Temple and Schur bounds for Ni₂Cr₂ as a square

Sites 1, 2 are Ni²⁺ (s = 1); sites 3, 4 are Cr³⁺ (s = 3/2). H = Σ J Sᵢ·Sⱼ over 4 bonds (model values, cm⁻¹):
J = 18 on 1–4
J = 16 on 2–3
J = 10 on 1–2
J = 4 on 3–4
Bound E(S), the lowest energy of total spin S, and find the ground state's spin.

Bounds are rounded outwards (lower ones down, upper ones up), and the squared elements w and the terms of Schur's sum are rounded up. Errors and differences come from the printed numbers.

With S(…) summing spins, H is H₀ = 18 S₁·S₄ + 16 S₂·S₃ + 4 S(1,4)·S(2,3) plus V = 6 S₁·S₂ − 4 S₁·S₃ − 4 S₂·S₄. If S(1,4) and S(2,3) have spins a and b, H₀ has Kambe's levels ε = 7 a(a+1) + 6 b(b+1) + 2 S(S+1) − 97.75. Piece by piece,
  6 S₁·S₂ ≥ −6×1×(1 + 1) = −12
  −4 S₁·S₃ ≥ −4×1×(3/2) = −6
  −4 S₂·S₄ ≥ −4×1×(3/2) = −6
So V ≥ −12 − 6 − 6 = −24.

By Weyl, a sector's nth level is at least its nth ε − 24; ρ is this bound for n = 2. Its first Kambe state has ⟨H⟩ = η ≥ E, where each bond of V adds J × projection factors × the dot product of the groups it joins. V's squared elements w to other states follow from 6j symbols, and only nonzero ones are listed. Temple gives E ≥ η − Σw/(ρ − η) if η < ρ. The Schur complement gives E ≥ L if L < ρ and Σ w/(ε − 24 − L) ≤ η − L.

S = 0, 3 multiplets: (a, b) = (1/2, 1/2) at ε = −88, (3/2, 3/2) at −49, (5/2, 5/2) at 16.
  η = −88 + 6×(−2/3)×(−2/3)×(−3/4) − 4×(−2/3)×(5/3)×(−3/4) − 4×(−2/3)×(5/3)×(−3/4) = −290/3, between −96.667 and −96.666, and ρ = −73.
  To (3/2, 3/2) at −49: w = (6 + 4 + 4)²×25/18 < 272.3
  Temple: E ≥ −96.667 − 272.3/23.666 ≥ −108.18.
  Schur: L = −105.14 works, as 272.3/32.14 ≤ 8.473 ≤ 8.473.

S = 1, 7 multiplets: (a, b) = (1/2, 1/2) at ε = −84, (1/2, 3/2) at −66, (3/2, 1/2) at −63, (3/2, 3/2) at −45, …
  η = −84 + 6×(−2/3)×(−2/3)×(1/4) − 4×(−2/3)×(5/3)×(1/4) − 4×(−2/3)×(5/3)×(1/4) = −730/9, between −81.1112 and −81.1111, and ρ = −90.
  To (1/2, 3/2) at −66: w = (2×6 + 2×4 + 5×4)²×5/81 < 98.766
  To (3/2, 1/2) at −63: w = (2×6 + 5×4 + 2×4)²×5/81 < 98.766
  To (3/2, 3/2) at −45: w = (6 + 4 + 4)²×125/162 < 151.24
  Temple fails, as η ≥ ρ.
  Schur: L = −101.36 works, as 98.766/11.36 + 98.766/14.36 + 151.24/32.36 ≤ 8.6942 + 6.8779 + 4.6737 = 20.2458 ≤ 20.2488.

S = 2, 8 multiplets: (a, b) = (1/2, 3/2) at ε = −58, (3/2, 1/2) at −55, (3/2, 3/2) at −37, (1/2, 5/2) at −28, …
  η = −58 + 6×(−2/3)×(4/15)×(3/4) − 4×(−2/3)×(11/15)×(3/4) − 4×(4/15)×(5/3)×(3/4) = −176/3, between −58.667 and −58.666, and ρ = −79.
  To (3/2, 1/2) at −55: w = (6 + 4 + 4)²×25/36 < 136.2
  To (3/2, 3/2) at −37: w = (4×6 − 11×4 + 4×4)²×1/90 < 0.1778
  To (1/2, 5/2) at −28: w = (2×6 + 2×4 + 5×4)²×1/25 = 64
  To (3/2, 5/2) at −7: w = (6 + 4 + 4)²×7/20 = 68.6
  Temple fails, as η ≥ ρ.
  Schur: L = −84.92 works, as 136.2/5.92 + 0.1778/23.92 + 64/32.92 + 68.6/53.92 ≤ 23.007 + 0.008 + 1.945 + 1.273 = 26.233 ≤ 26.253. Weyl's −82 is better.

Diagonalization certifies −101.532 ≤ E(0) ≤ −101.531. Errors from that upper end, relative to η − E ≈ −96.666 + 101.531 = 4.865, with Schur and Ritz keeping the lowest Kambe states exactly:
  Weyl: ≥ −112 (215%)
  Temple: ≥ −108.18 (137%)
  1 state: ≥ −105.14 (74%), ≤ −96.666 (100%)
  2 states: ≥ −101.555 (0.49%), ≤ −101.465 (1.4%)
Second-order perturbation theory, −96.666 − 272.3/39 ≈ −103.65, is too low by 44% of η − E.

For other spins Weyl gives E(3) ≥ −49 from (3/2, 3/2), E(4) ≥ −3 from (3/2, 5/2), E(5) ≥ 52 from (5/2, 5/2). So S = 0 is lowest, by between −101.36 + 101.531 = 0.171 and −81.1111 + 101.532 = 20.4209 cm⁻¹.